Frustrating spins 1 on a 7-site fragment of the triangular lattice

All 7 sites have spin s = 1. H = Σ J Sᵢ·Sⱼ over 10 bonds:
J = 3 on 3–4, 3–5, 5–7, 6–7
J = 2 on 1–3, 2–3
J = x on 1–2, 4–5, 4–6, 5–6
As x rises from 0, bound the first point x* at which the ground state's total spin changes.

Bounds are rounded outwards (lower ones down, upper ones up), and the intercepts and slopes of the states' lines are rounded up. Percentages come from the printed bounds.

Write H = A + xB. For x ≤ 0, Lieb–Mattis applies to the sublattices {1,2,4,5,6} and {3,7}, of spins 5×1 = 5 and 2×1 = 2, so S = 3. Let E be the lowest energy with S = 3, and F that of the other 7 sectors. Certified diagonalization (<0.1 s) gives, at x = 0:
S | multiplets | energy ≥ | slope ⟨B⟩ ≤
0 | 36 | −16.010 | 0.793
1 | 91 | −17.802 | 0.056
2 | 105 | −19.620 | 1.994
3 | 84 | −21.106 | 3.597
4 | 49 | −15.612 | 3.660
5 | 21 | −7.519 | 3.778
6 | 6 | 2.830 | 3.798
The one sector left out has energy ≥ 15.999.

Split B into solvable pieces, with S(…) summing spins:
  0.5 S(4,5,6)² ≥ 0
  S₁·S₂ ≥ −1×(1 + 1) = −2
Subtract the squares' s(s+1) terms, 1.5×2 = 3. So B ≥ −2 − 3 = −5. By Weyl, F ≥ −19.62 − 5x while E's state at x = 0 gives E ≤ −21.105 + 3.597x, so x* ≥ 1.485/8.597 ≥ 0.172.

E and F are concave, so they lie above their chords and below their states' lines ⟨A⟩ + x⟨B⟩. The spin holds while one of E's lines is under F's chords, and has changed once one of F's lines is under E's chords. A coarse scan first finds the spin changed at x = 1, so start there.
x = 1: E ≥ −17.706 with line −20.811 + 3.107x, and F ≥ −18.923 (S = 1) with line −17.316 − 1.606x.
  −21.105 + 3.597x minus F's chord is −1.485 at 0 and 1.415 at 1, so x* ≥ 1×1.485/2.9 ≥ 0.51.
  −17.316 − 1.606x minus E's chord is 3.79 at 0 and −1.216 at 1, so x* ≤ 1×3.79/5.006 ≤ 0.76.
x = 0.6: E ≥ −19.007 with line −21.031 + 3.376x, and F ≥ −18.918 (S = 2) with line −19.325 + 0.68x.
  [0, 0.6] is safe: at worst, at 0.6, −19.005 < −18.918.
  −21.031 + 3.376x minus F's chord is −0.0874 at 0.6 and 1.268 at 1, so x* ≥ 0.6 + 0.4×0.0874/1.3554 ≥ 0.6257.
  −19.325 + 0.68x minus E's chord is 0.09 at 0.6 and −0.939 at 1, so x* ≤ 0.6 + 0.4×0.09/1.029 ≤ 0.6350.
x = 0.64: E ≥ −18.8717 with line −21.0188 + 3.3551x, and F ≥ −18.8911 (S = 2) with line −19.3044 + 0.646x.
  −21.0188 + 3.3551x minus F's chord is −0.08774 at 0.6 and 0.019564 at 0.64, so x* ≥ 0.6 + 0.04×0.08774/0.107304 ≥ 0.6327.
  −19.3044 + 0.646x minus E's chord is 0.0902 at 0.6 and −0.01926 at 0.64, so x* ≤ 0.6 + 0.04×0.0902/0.10946 ≤ 0.6330.

So 0.6327 ≤ x* ≤ 0.6330. The width is 0.047% of the lower end, and Weyl's bound reached 27% of that end. To first order in x, S = 2 would cross at (−19.62 + 21.106)/(3.597 − 1.994) ≈ 0.927. Classical spins start to cant near 0.500. Further diagonalization finds a ground state with S = 2 at x = 0.635; S = 1 at x = 1; S = 0 at x = 2, 3, 4, 6, 10 and 20.